Rabi-coupled bosons on the triangular tube at filling 1/2

Each site of the infinite triangular tube (three legs, joined by a triangle of rungs at every step) holds any number of bosons a and b, with n = n_a + n_b. A site has 2 leg bonds and 2 rung bonds.
H = −Σ_leg K_ij − Σ_rung K_ij + Σ u_i, with K_ij = a_i†a_j + b_i†b_j + h.c. and u = 20n_a(n_a − 1) + 20n_b(n_b − 1) + 80n_a n_b − 2(a†b + b†a).
Bound e, the lowest energy per site at mean density ⟨n⟩ = 1/2.

Bounds and percentage ranges are rounded outwards (lower ends down, upper ends up). Gaps and other percentages come from the printed numbers.

Anderson's bound writes H as a sum of overlapping cluster Hamiltonians h, each at least its lowest level. Single bonds need no chemical potential here. Each h conserves N = Σ n, so small N can be diagonalized (levels at or near the minimum are rounded down, to certified floors). For the tail of large N, h is bounded by a sum of one-site floors, since ±K_ij ≤ n_i + n_j, and minimizing over the composition, with a†b + b†a ≤ n, gives u ≥ 20n² − 22n.
A leg bond has h = −K₁₂ + ¼(u₁ + u₂). On |b, b⟩, |a, b⟩, |a, a⟩, |b², 0⟩, |ab, 0⟩, |a², 0⟩ (symmetrized) it is [0, −½√2, 0, −2, 0, 0; −½√2, 0, −½√2, 0, −2, 0; 0, −½√2, 0, 0, 0, −2; −2, 0, 0, 10, −½√2, 0; 0, −2, 0, −½√2, 20, −½√2; 0, 0, −2, 0, −½√2, 10]. For N = 0…2 the lowest levels are 0, −1.5001, −1.292. For whole n the floor is 5n² − 6.5n ≥ 8n − 9.5 on each end, so h ≥ 8N − 19, which is at least 5 from N = 3 on.
A rung bond has the same h as a leg bond.
So e ≥ −1.5001 − 1.5001 ≥ −3.001.

For the star of bonds around a site, let h be 0.5u + 1.23n at the centre, plus the mean of 0.25u + 0.6n − K over its 2 leg neighbours, plus the mean of 0.25u + 0.6n − K over its 2 rung neighbours. For N = 0…5 the lowest levels are 0, −0.864, −1.101, −1.1011, −0.864, 0.057. For whole n the floor is 10n² − 11.77n ≥ 5n − 6.77 on the centre, 2.5n² − 2.95n ≥ 5n − 5.9 on each of 2 tips and 2.5n² − 2.95n ≥ 5n − 5.9 on each of 2 tips, so h ≥ 5N − 30.37, which is at least −0.37 from N = 6 on. The stars add up to H with u replaced by u + 2.43n, so e ≥ −1.215 − 1.1011 ≥ −2.317.

Trial states bound e from above. The best Gutzwiller product of one-site states that was found has probabilities P(0), P(1), … ≈ 0.502, 0.497, 0.001, <0.001, … with |⟨a⟩| = 0.38 and |⟨b⟩| = 0.38. From its unrounded amplitudes, on-site energy −0.9228 and hopping −1.153 give e ≤ −2.075. Products of clusters of 2 sites, holding 1/2 of the leg bonds, give −2.096. Matrix-product states of bond dimension 2, 4, 8 and 12 give −2.162, −2.182, −2.195 and −2.196.

In the table, a cluster's bonds first have equal weights within a class, each with its share of its ends. Then each u, n and bond gets its own weight. The chemical potential is optimized for every entry. Sectors up to the listed N (lower for a row's smaller clusters) are certified one by one, on symmetric states, which hold the lowest level by Perron–Frobenius. A star's rim is the bonds among its tips. Gaps from the reweighted bounds to −2.196 are relative to T = 1.27, the size of the hopping energy in the matrix-product state.
clusters | sites | N ≤ | states in the largest sector | e ≥ (equal) | e ≥ (reweighted) | gap | seconds
bonds | 2, 2 | 18 | 670 | −3.001 | −3.001 | 63% | 0.7
pairs of adjacent bonds of one class | 3, 3 | 5 | 136 | −2.484 | −2.484 | 23% | 0.1
triangles + leg bonds | 3, 2 | 5 | 52 | −2.713 | −2.691 | 39% | 0.09
4-rings | 4 | 6 | 444 | −2.483 | −2.483 | 23% | 0.07
stars | 5 | 8 | 7462 | −2.317 | −2.317 | 9.5% | 1
stars with their rims | 5 | 8 | 7462 | −2.341 | −2.316 | 9.4% | 2
sections 2 sites long | 6 | 9 | 14450 | −2.358 | −2.358 | 13% | 2

Once averaged over the lattice's symmetries, a state has the same ⟨n⟩, ⟨u⟩ and ⟨K⟩ throughout each class, and reweighting exploits that. The optimum of the equally weighted stars with their rims has these uncertified averages:
part | averages | its best share of the class's u or K
α: 1 site of degree 4 | ⟨n⟩ = 0.50, ⟨u⟩ = −0.921 | 0.49
β: 2 sites of degree 1 | ⟨n⟩ = 0.50, ⟨u⟩ = −0.926 | 0.25
γ: 2 sites of degree 2 | ⟨n⟩ = 0.50, ⟨u⟩ = −0.927 | 0.26
2 leg bonds α–β | ⟨K⟩ = 0.73 | 1.00
2 rung bonds α–γ | ⟨K⟩ = 0.62 | 0.94
1 rung bond γ–γ | ⟨K⟩ = 0.82 | 0.06
After reweighting, ⟨u⟩ = −0.917 on sites, ⟨K⟩ = 0.70 on leg bonds and ⟨K⟩ = 0.69 on rung bonds. Leaving the weights of n, of u or of the bonds unoptimized gives −2.318, −2.317 or −2.341. With all weights free, also making equivalent sites agree on every P(n) up to n = 4 adds nothing visible. At the reweighted optimum (−2.316) the 5-site cluster has N = 2 and 3 with weights 0.50 and 0.50, and P(n) ≈ 0.502, 0.497, 0.001, <0.001, … on a site of degree 4, against 0.502, 0.497, 0.001, <0.001, … in the matrix-product state. Thus −2.316 ≤ e ≤ −2.196, and the Gutzwiller bound is too high by 9.5% to 19% of T.

With the hopping scaled by s, using reweighted stars with their rims:
s | e ≥ | Gutzwiller e ≤
1/4 | −1.313 | −1.254
1/2 | −1.636 | −1.518
3/4 | −1.971 | −1.792
5/4 | −2.670 | −2.368
3/2 | −3.032 | −2.671
2 | −3.783 | −3.305
As e is concave in s, the true hopping energy at s = 1 is at least (−3.783 + 2.196)/1 = −1.587 and at most (−2.196 + 1.313)/0.75 < −1.177.